Lehmann's bounds on two ¹Σg⁺ levels of two electrons on six charges 1/3 (line, R = 5 bohr)

Two electrons move in the continuum around fixed point charges: X(1), X(2), X(3), X(4), X(5) and X(6) lie on a line in that order, with spacing R, where R = 5. In atomic units Ĥ = h₁ + h₂ + 1/r₁₂, with h = −∇²/2 − (1/3)/r_X(1) − (1/3)/r_X(2) − (1/3)/r_X(3) − (1/3)/r_X(4) − (1/3)/r_X(5) − (1/3)/r_X(6). Energies omit the Coulomb energy among the centres, 5·(1/9)/5 + 4·(1/9)/10 + 3·(1/9)/15 + 2·(1/9)/20 + (1/9)/25 ≈ 0.193. The point group is D∞h, of whose rotations about the z axis only multiples of 45° are used to sort the states. In the sector ¹Σg⁺ (totally symmetric), the levels are E₀ ≤ E₁ ≤ …, with each multiplet counted once. Enclose the lowest few together.

Energy bounds are rounded outwards (lower ones and ρ down, upper ones up), and certified gaps are rounded up. The height above E₀ and its percentage come from the printed bounds.

The states of h below −0.095 are counted by the eigenvalues above 1 of its Birman–Schwinger kernel. Expanding that in 1224 Sturmians, with a bound on the rest, shows that eigenvalue number 24 is at most 0.998, so there are only 23: 5×σg + 4×σu + 3×πu + 2×πg + δg + δu. Gaussian orbitals |i⟩ approximate those, and σu + σg more allow for correlation. Bounds on their residuals prove h ≥ Σ eᵢ|i⟩⟨i| − 0.095(1 − P), where P projects on all 25. These are the main ones used below, with their radius about the centre of charge, their mean inverse distance from each kind of centre (which shows where they sit) and their e:

orbital | √⟨r²⟩ | ⟨1/r_X(1)⟩ | ⟨1/r_X(2)⟩ | ⟨1/r_X(3)⟩ | e
1σg | 5.19 | 0.09 | 0.17 | 0.29 | −0.2880
1σu | 7.74 | 0.12 | 0.22 | 0.19 | −0.2616
2σg | 9.22 | 0.15 | 0.20 | 0.16 | −0.2318
2σu | 10.2 | 0.17 | 0.14 | 0.18 | −0.1986
3σg | 12 | 0.18 | 0.15 | 0.13 | −0.1619
4σg | 9.7 | 0.07 | 0.10 | 0.14 | −0.1435

Without repulsion a configuration has its bare energy, the sum of its e. A state with an electron outside P is only known to lie above −0.2880 − 0.095 = −0.3830, a ceiling on every bound from these orbitals. Bazley's projection restores part of the repulsion: by Cauchy–Schwarz, 1/r₁₂ is at least the operator that is (Q r₁₂ Q)⁻¹ on a set Q of configurations and 0 elsewhere, so that replacement lowers every level.

Alone in Q, a configuration is lifted by 1/⟨r₁₂⟩, which is less than its true ⟨1/r₁₂⟩, while the others stay at their bare energies. The lowest few are:

sector | configuration | bare | ⟨r₁₂⟩ | bare + 1/⟨r₁₂⟩ | ⟨1/r₁₂⟩
¹Σg⁺ | (1σg)² | −0.2880 − 0.2880 = −0.5760 | 6.541 | −0.42 | 0.210
¹Σg⁺ | (1σu)² | −0.2616 − 0.2616 = −0.5232 | 9.517 | −0.42 | 0.167
¹Σg⁺ | 1σg 2σg | −0.2880 − 0.2318 = −0.5198 | 9.097 | −0.41 | 0.177
¹Σg⁺ | (2σg)² | −0.2318 − 0.2318 = −0.4636 | 11.23 | −0.37 | 0.149
¹Σg⁺ | 1σu 2σu | −0.2616 − 0.1986 = −0.4602 | 10.63 | −0.37 | 0.164
¹Σg⁺ | 1σg 3σg | −0.2880 − 0.1619 = −0.4499 | 11.58 | −0.36 | 0.132
¹Σg⁺ | 1σg 4σg | −0.2880 − 0.1435 = −0.4315 | 10.23 | −0.33 | 0.126

That projection supplies a ρ ≤ Eₙ. Take the lowest n Ritz functions ψ of K correlated Gaussians, with upper bounds λ and residuals r = (Ĥ − λ)ψ. If their matrix of (Ĥ − x)(Ĥ − ρ) has k negative eigenvalues, then at least k levels lie between x and ρ, so Eₙ₋ₖ > x. That is Lehmann's bound. Even with half its kinetic energy, h is certified to stay above −0.4. So with T the electrons' kinetic energy and any s > 0, Ĥ + c ≥ (T + s)/2 for c = 0.8 + s/2. Dividing the product by Ĥ + c gives a weighted bound, in which (ρ + c)μ takes the place of ‖r‖² when x is near λ, for a certified μ ≥ 2⟨r|(T + s)⁻¹|r⟩. For comparison, "one by one" estimates the gap from applying that to single functions from the top down, each taking as its ρ the better of the result for the level above and Bazley's bound on it.

¹Σg⁺ has 6·7/2 (σg⊗σg) + 5·6/2 (σu⊗σu) + 3·4/2 (πu⊗πu) + 2·3/2 (πg⊗πg) + 1·2/2 (δg⊗δg) + 1·2/2 (δu⊗δu) = 47 configurations. With Q made from the lowest orbitals:

orbitals | size of Q | E₀ ≥ | E₁ ≥ | E₂ ≥
1 | 1 | −0.5232 | −0.5198 | −0.4636
2 | 2 | −0.5198 | −0.4636 | −0.4602
3 | 4 | −0.4611 | −0.4602 | −0.4499
4 | 6 | −0.4611 | −0.4499 | −0.4315
7 | 10 | −0.4610 | −0.4315 | −0.4094
11 | 18 | −0.4610 | −0.4095 | −0.3915
23 | 36 | −0.4609 | −0.4095 | −0.3897
24 | 41 | −0.4609 | −0.4095 | −0.3897
25 | 47 | −0.4609 | −0.4095 | −0.3897

Take n = 2, ρ = −0.39, s = 0.2 and c = 0.9. In brackets is each Ritz value's gap to its weighted lower bound, with both rounded outwards:

K | λ₀ | λ₁ | seconds
8 | −0.4550 (0.2019) | −0.4002 (0.0993) | 0.2
16 | −0.4577 (0.0542) | −0.4052 (0.0729) | 0.5
32 | −0.4588 (0.0058) | −0.4069 (0.0336) | 1.4
64 | −0.4590 (0.0012) | −0.4074 (0.0065) | 5.1
128 | −0.45913 (0.00015) | −0.40750 (0.00095) | 18
256 | −0.459141 (0.000015) | −0.407511 (0.000097) | 66

At K = 256, the certified gaps compare with the estimates from the matrix's diagonal alone:

level | ‖r‖²/(ρ − λ) | unweighted gap | μ(ρ + c)/(ρ − λ) | weighted gap | one by one
E₀ | 0.000442/0.069141 ≈ 0.0064 | 0.0064 | 1.95×10⁻⁶·0.51/0.069141 ≈ 1.4×10⁻⁵ | 0.000015 | 1.9×10⁻⁵
E₁ | 0.000493/0.017511 ≈ 0.028 | 0.029 | 3.29×10⁻⁶·0.51/0.017511 ≈ 9.6×10⁻⁵ | 0.000097 | 9.6×10⁻⁵

level | leading configurations (uncertified) | best enclosure | height above E₀
E₀ | (1σu)² 35%, (1σg)² 31% | [−0.459156, −0.459141] | —
E₁ | (2σg)² 32%, 1σu 2σu 28% | [−0.407608, −0.407511] | [0.051533, 0.051645] (±0.11%)